The minimal polynomial of five Pauli strings on four qubits

Each site has a spin ½ with Pauli matrices X, Y, Z, and a string is a product of these. Without writing a matrix, find the lowest eigenvalue E₀ of
  H = −X₁Y₃ − Y₂X₄ − Z₂Z₄ − Z₃Y₄ + Z₁Y₃Y₄

In H², only commuting pairs leave cross terms:
  2(−X₁Y₃)(−Y₂X₄) = 2X₁Y₂Y₃X₄
  2(−X₁Y₃)(−Z₂Z₄) = 2X₁Z₂Y₃Z₄
  2(−Y₂X₄)(−Z₂Z₄) = 2X₂Y₄
Multiplying on,
  H² = 5 + 2X₁Y₂Y₃X₄ + 2X₁Z₂Y₃Z₄ + 2X₂Y₄
  H³ = −9X₁Y₃ − 9Y₂X₄ − 9Z₂Z₄ − 5Z₃Y₄ + 5Z₁Y₃Y₄ − 6X₁X₂Y₃Y₄ + 2X₁Y₂X₃Z₄ + 2Y₁Y₂Z₄ − 2X₁Z₂X₃X₄ − 2Y₁Z₂X₄ − 2X₂Z₃ + 2Z₁X₂Y₃
  H⁴ = 37 + 28X₁Y₂Y₃X₄ + 28X₁Z₂Y₃Z₄ + 28X₂Y₄

Try H⁴ = a + bH + cH² + dH³. Four of the coefficients require
  X₁Y₂Y₃X₄: 2c = 28
  X₁X₂Y₃Y₄: −6d = 0
  constant: a + 5c = 37
  X₁Y₃: −b − 9d = 0
The only solution is a = −33, b = 0, c = 14, d = 0, and it fits every string. No lower degree works, so the eigenvalues are exactly the roots of x⁴ − 14x² + 33 = (x² − 11)(x² − 3). The factor x² − 11 first vanishes at −√11 ≈ −3.32 and x² − 3 first vanishes at −√3 ≈ −1.73. The lowest root is −√11 ≈ −3.3166.

Dividing out that root leaves q(x) = x³ − √11 x² − 3x + 3√11, with q(E₀) = −16√11, and the projector on the lowest level is
  q(H)/q(E₀) = (1/8)[1 + (3√11/11)X₁Y₃ + (3√11/11)Y₂X₄ + (3√11/11)Z₂Z₄ + (√11/11)Z₃Y₄ − (√11/11)Z₁Y₃Y₄ + X₁Y₂Y₃X₄ + X₁Z₂Y₃Z₄ + X₂Y₄ + (3√11/11)X₁X₂Y₃Y₄ − (√11/11)X₁Y₂X₃Z₄ − (√11/11)Y₁Y₂Z₄ + (√11/11)X₁Z₂X₃X₄ + (√11/11)Y₁Z₂X₄ + (√11/11)X₂Z₃ − (√11/11)Z₁X₂Y₃].
Its trace is 16·(1/8) = 2, the number of ground states, and each coefficient in the bracket is that string's mean over them. As a check, ⟨H⟩ = −3√11/11 − 3√11/11 − 3√11/11 − √11/11 − √11/11 = −√11.